A moment hierarchy for spins 1/2 on a fullerene cage of 12 pentagons and 10 hexagons

All 40 sites have spin s = 1/2. H = Σ J Sᵢ·Sⱼ over 60 bonds:
J = 1 on the path 1–2–…–40, 1–13, 1–16, 2–10, 3–17, 4–8, 5–18, 6–24, 7–26, 9–28, 11–29, 12–32, 14–33, 15–20, 19–23, 21–34, 22–40, 25–39, 27–38, 30–37, 31–35, 36–40
It has 1.1×10¹² states and 20 site symmetries. Enclose its ground-state energy E₀.

Bounds are rounded outwards (lower ones down, upper ones up). Gaps and percentages come from the printed bounds.

Luttinger–Tisza. As a matrix, J + diag(μ) ⪰ 0 for μ = 2.44 on {1,3…7,13,14,16,17,25,26,31,32,33,35…39}, 2.77 on {2,8,12,15,18,24,27,30,34,40} and 2.62 on {9,10,11,19…23,28,29}. Then H + ½Σ μSᵢ² is a sum of squares, and E₀ ≥ −½Σ μ s(s+1) = −½(20×2.44×0.75 + 10×2.77×0.75 + 10×2.62×0.75) ≥ −38.513. With s² instead, unentangled states have ⟨H⟩ ≥ −12.838.

Or split H into solvable pieces and their symmetry images, and add up the minima. S(A) sums the spins on the sites A:
  0.5 S₁·S(2,13,16) ≥ −0.5×(1/2)×(3/2 + 1) = −0.625 [20 images]
  0.5 S₂·S(1,3,10) ≥ −0.5×(1/2)×(3/2 + 1) = −0.625 [10 images]
  0.5 S₉·S(8,10,28) ≥ −0.5×(1/2)×(3/2 + 1) = −0.625 [10 images]
Pairs in several pieces get their full J: 2×0.5 = 1 on 1–2, 1–13, 1–16, 2–10, 9–10 (and pairs equivalent by symmetry). So E₀ ≥ −20×0.625 − 10×0.625 − 10×0.625 = −25. Luttinger–Tisza's optimum would make 0.5 S₂·S(1,3,10) ≈ −1.04, below its minimum.

Singlets on 1–16, 2–10, 3–17, 4–8, 5–18, 6–24, 7–26, 9–28, 11–29, 12–13, 14–33, 15–20, 19–23, 21–34, 22–40, 25–39, 27–38, 30–37, 31–32, 35–36 give E₀ ≤ −20×0.75 = −15.

Matrix-product states of spin 0 keeping 10, 30, 100 and 300 multiplets (96 s) certify E₀ ≤ −19.156, −19.948, −20.289 and −20.374. From below, minimize ⟨H⟩ over moments that obey ⟨O†O⟩ ≥ 0 for O in a growing span of operators, and two commutator conditions that any ground state meets. Quadratics are Sᵢ·Sⱼ, Sᵢ×Sⱼ and the symmetric traceless tensors SᵢᵃSⱼᵇ. Gaps are relative to the best trial energy, −20.374:
  the identity and the 40 spins, which is Luttinger–Tisza with the best μ (51 moments, <0.1 s): E₀ ≥ −38.479, gap 89%
  + quadratics on the 60 bonds (350 moments, 0.4 s): E₀ ≥ −22.706, gap 11%
  + quadratics on 180 pairs within distance 2 (2275 moments, 18 s): E₀ ≥ −22.112, gap 8.5%
  + ⟨[H, Sᵢ·Sⱼ×Sₖ]⟩ = 0 on connected sites (2275 moments, 15 s): E₀ ≥ −22.109, gap 8.5%
  + ⟨[O†, [H, O]]⟩ ≥ 0 on bonds (2275 moments, 18 s): E₀ ≥ −21.702, gap 6.5%
So −0.5426 ≤ E₀/40 ≤ −0.5093. Entanglement gains at least −12.838 + 20.374 = 7.536, and the enclosure's width, 1.328, is 18% of that.

The quadratics gain 16.367 in reaching −22.112. That bound falls to −22.282 (1% of the gain lost) without Sᵢ·Sⱼ, falls to −22.988 (5% of the gain lost) without Sᵢ×Sⱼ and falls to −22.120 (under 1% of the gain lost) without the tensors.

Uncertified mean ⟨Sᵢ·Sⱼ⟩ in the last relaxation (trial state in brackets), for 140 of the 780 pairs:
  distance 1: −0.356 (−0.326) on 20 pairs like 1–2, −0.439 (−0.504) on 10 pairs like 1–13, −0.269 (−0.154) on 10 pairs like 1–16, −0.409 (−0.428) on 10 pairs like 2–10, −0.342 (−0.299) on 10 pairs like 9–10
  distance 2: 0.110 (0.105) on 10 pairs like 1–3, 0.178 (0.170) on 20 pairs like 1–10
  distance 3: −0.144 (−0.097) on 20 pairs like 1–4
  distance 4: 0.164 (0.066) on 10 pairs like 1–5
  distance 5: −0.131 (−0.054) on 20 pairs like 1–6
The pieces' gap of 23% arises as the trial state's unrounded correlations give 0.5 S₁·S(2,13,16) ≈ −0.49 against −0.625, 0.5 S₂·S(1,3,10) ≈ −0.54 against −0.625 and 0.5 S₉·S(8,10,28) ≈ −0.51 against −0.625.

With ⟨H⟩ at most the trial energy, quadratics and commutators certify that in any ground state ⟨Sᵢ·Sⱼ⟩, averaged over the 10 pairs like 1–16, is in [−0.577, −0.009], out of [−0.75, 0.25]. Likewise S(S+1) ≤ 29.3, so the total spin is at most 4.